Interstitial ordering on the simple cubic lattice, with V₁, V₂, V₃, V₄ and V₅

The infinite simple cubic lattice consists of the integer points (x, y, z), with metric R² = x² + y² + z². Each site has an occupation n = 0 or 1, and H = Σ V nᵢnⱼ, counting each pair once, with couplings labelled by symmetry class. The particles model guest atoms in the tetrahedral holes of an fcc metal, ignoring any lower symmetry of the host.

class | R² | example | pairs per site
1 | 1 | (0,0,0) to (1,0,0) | 3
2 | 2 | (0,0,0) to (1,1,0) | 6
3 | 3 | (0,0,0) to (1,1,1) | 4
4 | 4 | (0,0,0) to (2,0,0) | 3
5 | 5 | (0,0,0) to (2,1,0) | 12

Bound the least energy per site E₀ at each filling θ from 0 to 1/3, for (V₁, V₂, V₃, V₄, V₅) = (−12, 4, −2, 7, 4).

With spatial averages θ = ⟨n⟩ and P = ⟨nᵢnⱼ⟩, the energy per site is E = 3V₁P₁ + 6V₂P₂ + 4V₃P₃ + 3V₄P₄ + 12V₅P₅. An inequality that holds in every state of a small cluster can be averaged over all the cluster's symmetry images. That makes it a linear constraint on these moments in any configuration, periodic or not. Below, a, b, c, … are the values on a cluster's sites, in order, and brackets give the classes of their pairs. Coexisting domains of two structures attain the chord between their points (θ, E). Kanamori's method proves a chord to be E₀ by writing E minus the chord as a sum of nonnegative terms.

For (−12, 4, −2, 7, 4), E = −36P₁ + 24P₂ − 8P₃ + 21P₄ + 48P₅. A search of periodic cells suggests these structures, with moments (θ, P₁, P₂, P₃, P₄, P₅):
I: the empty lattice; (0, 0, 0, 0, 0, 0); E = 0
II: particles only at (0,0,0), (3,0,0), (0,3,0), (1,1,1), (2,1,1), (1,2,1), (1,1,2), (0,0,3), with periods (2,2,2), (2,−2,2), (−2,2,2) (32-site cell); (1/4, 1/8, 1/16, 1/16, 0, 0); E = −7/2
III: particles only where 2x + 3y − 2z ≡ 0, 1, 3, 10 mod 12 (12-site cell); (1/3, 1/6, 1/9, 1/8, 0, 1/18); E = −5/3

On the 4-site cluster a (0,−1,0), b (1,0,0), c (2,0,0), d (0,1,0) [bc in class 1; ab, bd in 2; ad in 4; ac, cd in 5], the integer N = a−b+c+d has ⟨N⟩ = 2θ and ⟨N²⟩ = 4θ − 2P₁ − 4P₂ + 2P₄ + 4P₅, so N(N−1) ≥ 0 gives L₁ = θ − P₁ − 2P₂ + P₄ + 2P₅ ≥ 0.
On the centred square a (0,−1,0), b (−1,0,0), c (0,0,0), d (1,0,0), e (0,1,0) [ac, bc, cd, ce in 1; ab, ad, be, de in 2; ae, bd in 4], N = a+b−c+d+e has ⟨N⟩ = 3θ and ⟨N²⟩ = 5θ − 8P₁ + 8P₂ + 4P₄, so N(N−1) ≥ 0 gives L₂ = θ − 4P₁ + 4P₂ + 2P₄ ≥ 0.
On a (0,−1,0), b (0,0,0), c (2,0,0), d (0,1,0), e (0,0,1), f (1,0,1) [ab, bd, be, ef in 1; ae, bf, cf, de in 2; af, df in 3; ad, bc in 4; ac, cd, ce in 5], N = a−b+c+d+e−f has ⟨N⟩ = 2θ and ⟨N²⟩ = 6θ − 8P₁ + 4P₂ − 4P₃ + 6P₅, so N(N−1) ≥ 0 gives L₃ = 2θ − 4P₁ + 2P₂ − 2P₃ + 3P₅ ≥ 0.
Chord I–II is exact, as E + 14θ = (4/3)L₁ + (14/3)L₂ + 4L₃ + (31/3)P₄ + (100/3)P₅ ≥ 0.
On a (1,0,−1), b (0,−1,0), c (2,0,0), d (0,1,0), e (1,0,1) [ac, ce in 2; ab, ad, be, de in 3; ae, bd in 4; bc, cd in 5], N = b+c+d−a−e has ⟨N⟩ = θ and ⟨N²⟩ = 5θ − 4P₂ − 8P₃ + 4P₄ + 4P₅, so N(N−1) ≥ 0 gives L₄ = θ − P₂ − 2P₃ + P₄ + P₅ ≥ 0.
On a (0,−1,0), b (−1,0,0), c (1,0,0), d (0,1,0), e (0,0,2) [ab, ac, bd, cd in 2; ad, bc in 4; ae, be, ce, de in 5], N = a+b+c+d+e has ⟨N⟩ = 5θ and ⟨N²⟩ = 5θ + 8P₂ + 4P₄ + 8P₅, so (N−1)(N−2) ≥ 0 gives L₅ = 1 − 5θ + 4P₂ + 2P₄ + 4P₅ ≥ 0.
On a (0,−1,0), b (−1,0,0), c (0,0,0), d (1,0,0), e (0,1,0), f (0,0,2) [ac, bc, cd, ce in 1; ab, ad, be, de in 2; ae, bd, cf in 4; af, bf, df, ef in 5], N = a+b−c+d+e+f has ⟨N⟩ = 4θ and ⟨N²⟩ = 6θ − 8P₁ + 8P₂ + 2P₄ + 8P₅, so (N−1)(N−2) ≥ 0 gives L₆ = 1 − 3θ − 4P₁ + 4P₂ + P₄ + 4P₅ ≥ 0.
On a (1,−1,0), b (0,0,0), c (1,0,0), d (2,0,0), e (0,1,0), f (2,1,0) [ac, bc, be, cd, df in 1; ab, ad, ce, cf in 2; bd, ef in 4; ae, af, bf, de in 5], N = a+b−c+d+e+f has ⟨N⟩ = 4θ and ⟨N²⟩ = 6θ − 2P₁ + 4P₄ + 8P₅, so (N−1)(N−2) ≥ 0 gives L₇ = 1 − 3θ − P₁ + 2P₄ + 4P₅ ≥ 0.
Chord II–III is not proved: E − (22θ − 28/3) = (10/3)L₁ + 4L₄ + (2/3)L₅ + 8L₆ + (2/3)L₇ + 3P₄ ≥ 0 falls 1/3 short, at moments (1/3, 1/6, 1/8, 1/8, 0, 1/24) for which no structure was found.

A linear program at fixed θ also bounds E₀, starting from the range that the one-site moment leaves each term alone (Fréchet's inequalities). The table gives its bound at the θ of II and III as larger clusters are admitted, and the worst gap there, relative to the 64/9 by which III beats a random arrangement with the same θ, which has E = 49/9.

θ | 1/4 | 1/3 | gap
each term alone (Fréchet) | −11 | −44/3 | 183%
plus L on ≤ 4 sites | −11 | −44/3 | 183%
plus L on ≤ 5 sites | −67/16 | −67/12 | 55%
plus L on ≤ 6 sites | −7/2 | −2 | 4.7%

The searches whose results were kept took 0.1 s, with candidate clusters and inequalities already listed.